The equation of state of the spinless t–V model on a chain with triangles and four sites per cell

Spinless fermions move on an infinite one-dimensional lattice with sites A, B, C and D in each cell. Each cell's bonds, with the far end's cell offset in brackets, are of four types:
  α: A–B, A–D
  β: A–C, C–A(1)
  γ: B–D
  δ: C–C(1)
Coordination numbers are 4 for A and C, and 2 for B and D.

  H = Σ_bonds [−t T_ij + V n_i n_j],

with T_ij = c†_i c_j + h.c. and n_i = c†_i c_i. Here t = 1 and V = 0.5. Let e(n) be the ground-state energy per site at n fermions per site. What do bounds on it prove about the chemical potential, the charge gap at n = 1/2 and phase separation?

Bounds are rounded outwards (lower ones down, upper ones up), and the lines' intercepts down; a tiny safety margin can shift even round values. Percentages come from the printed numbers.

Lower bounds come from Anderson's argument. In a symmetry-averaged state equivalent terms have equal means, so one cell of H − μ Σ n_i has the same mean as any cluster operator h with the same total coefficient for each type of term. That mean is at least the lowest level of h over all particle numbers. The equivalent sites are B ~ D. The coefficients are optimized on the sites A0 C0 A1 B1 C1 D1, and then on C0 A1 B1 C1 D1 A2 B2 C2 D2 A3 B3 C3 D3, there with T_ij and n_i n_j allowed on further pairs, in 2 s a point. Sites are named by position, so B1 is site B of cell 1. Upper bounds are from matrix-product states of bond dimension up to 56. The gap between the two is given relative to the energy that the upper bound gains over uncorrelated sites, filled at random.

At n = 1/2, with sites numbered from 1 as listed, the coefficients on six sites, at μ = 1.57, round to
  h = −2(T_34 + T_36)/2 − 0.68 T_12 − 0.86 T_23 − 0.46 T_35 − T_46 − T_25 + (n_3 n_4 + n_3 n_6)/2 − 0.11 n_1 n_2 + 0.57 n_2 n_3 + 0.54 n_3 n_5 + 0.5 n_4 n_6 + 0.5 n_2 n_5 + 0.22 n_1 − 1.79 n_3 − 3.14(n_4 + n_6)/2 − 0.68 n_2 − 0.89 n_5.
With 0, 1, 2, … fermions the lowest levels are about 0.00, −3.83, −5.712, −5.719, −5.718, −4.99, −3.28. The proved minimum gives e ≥ [−5.7190 + 1.57 × 2]/4 ≥ −0.6448. A separate certificate, not shown, has less rounded coefficients, and its own minimum over all particle numbers gives −0.6442.

The table's other lower bounds, including all those on 13 sites, come from separate certificates that are not shown. Unless stated otherwise, what follows uses the better lower bound in each row. Each certificate holds at every density, as a line of slope μ below e(n).
n | lower bound, 6 sites | lower bound, 13 sites | upper bound | uncorrelated sites | gap | the better bound's line
1/8 | −0.4362 | −0.3775 | −0.3715 | 0.0117 | 1.6% | −0.1092 − 2.147n
1/4 | −0.6732 | −0.6247 | −0.6235 | 0.0469 | 0.18% | −0.1972 − 1.71n
3/8 | −0.8163 | −0.7339 | −0.7173 | 0.1055 | 2.0% | −0.6368 − 0.259n
1/2 | −0.6442 | −0.5824 | −0.5709 | 0.1875 | 1.5% | −1.3799 + 1.595n
5/8 | −0.4476 | −0.3824 | −0.3696 | 0.2930 | 1.9% | −1.3856 + 1.605n
3/4 | −0.1399 | −0.1330 | −0.1320 | 0.4219 | 0.18% | −2.4955 + 3.15n
7/8 | 0.2499 | 0.2775 | 0.2803 | 0.5742 | 0.95% | −2.6284 + 3.321n
Exactly, e(0) = 0 and e(1) = 0.75.

Since e is convex, its slopes on either side of n lie between those of any chords to a lower and a higher density. The best chords give:
  n = 1/8: μ ≥ (−0.3775 − 0)/0.125 ≥ −3.02 and μ ≤ (−0.6235 + 0.3775)/0.125 ≤ −1.96
  n = 1/4: μ ≥ (−0.6247 + 0.3715)/0.125 ≥ −2.03 and μ ≤ (−0.7173 + 0.6247)/0.125 ≤ −0.74
  n = 3/8: μ ≥ (−0.7339 + 0.6235)/0.125 ≥ −0.89 and μ ≤ (−0.5709 + 0.7339)/0.125 ≤ 1.31
  n = 1/2: μ ≥ (−0.5824 + 0.7173)/0.125 ≥ 1.07 and μ ≤ (−0.3696 + 0.5824)/0.125 ≤ 1.71
  n = 5/8: μ ≥ (−0.3824 + 0.5709)/0.125 ≥ 1.50 and μ ≤ (−0.1320 + 0.3824)/0.125 ≤ 2.01
  n = 3/4: μ ≥ (−0.1330 + 0.3696)/0.125 ≥ 1.89 and μ ≤ (0.2803 + 0.1330)/0.125 ≤ 3.31
  n = 7/8: μ ≥ (0.2775 + 0.1320)/0.125 ≥ 3.27 and μ ≤ (0.75 − 0.2775)/0.125 ≤ 3.78
The charge gap at n = 1/2, the jump of the slope, is at most 1.71 − 1.07 = 0.64. Chords cannot show that it is positive.

If two densities coexist, e is linear between them. That rules out these pairs, and any that enclose them:
  0 and 1/4: mixed with weights 1/2 and 1/2, they have energy at least −0.3124, but e(1/8) ≤ −0.3715;
  1/8 and 3/8: mixed with weights 1/2 and 1/2, they have energy at least −0.5557, but e(1/4) ≤ −0.6235;
  1/4 and 1/2: mixed with weights 1/2 and 1/2, they have energy at least −0.6036, but e(3/8) ≤ −0.7173;
  3/8 and 5/8: mixed with weights 1/2 and 1/2, they have energy at least −0.5582, but e(1/2) ≤ −0.5709;
  1/2 and 3/4: mixed with weights 1/2 and 1/2, they have energy at least −0.3577, but e(5/8) ≤ −0.3696;
  5/8 and 7/8: mixed with weights 1/2 and 1/2, they have energy at least −0.0525, but e(3/4) ≤ −0.1320;
  3/4 and 1: mixed with weights 1/2 and 1/2, they have energy at least 0.3085, but e(7/8) ≤ 0.2803.

At a given μ the density minimizes e − μn. A line a + sn and a trial value Φ of e − μn then require a + (s − μ)n ≤ Φ.
  At μ = −1 the state with n = 1/4 reaches −0.3735, so n ≥ (−0.3735 + 0.1972)/(−1.71 + 1) ≥ 0.24 and n ≤ (−0.3735 + 0.6368)/(−0.259 + 1) ≤ 0.36.
  At μ = 0 the state with n = 3/8 reaches −0.7173, so n ≥ (−0.7173 + 0.6368)/(−0.259) ≥ 0.31 and n ≤ (−0.7173 + 1.3799)/1.595 ≤ 0.42.
  At μ = 1 the state with n = 3/8 reaches −1.0923, so n ≥ (−1.0923 + 0.6368)/(−0.259 − 1) ≥ 0.36 and n ≤ (−1.0923 + 1.3799)/(1.595 − 1) ≤ 0.49.
  At μ = 2 the state with n = 3/4 reaches −1.6320, so n ≥ (−1.6320 + 1.3856)/(1.605 − 2) ≥ 0.62 and n ≤ (−1.6320 + 2.4955)/(3.15 − 2) ≤ 0.76.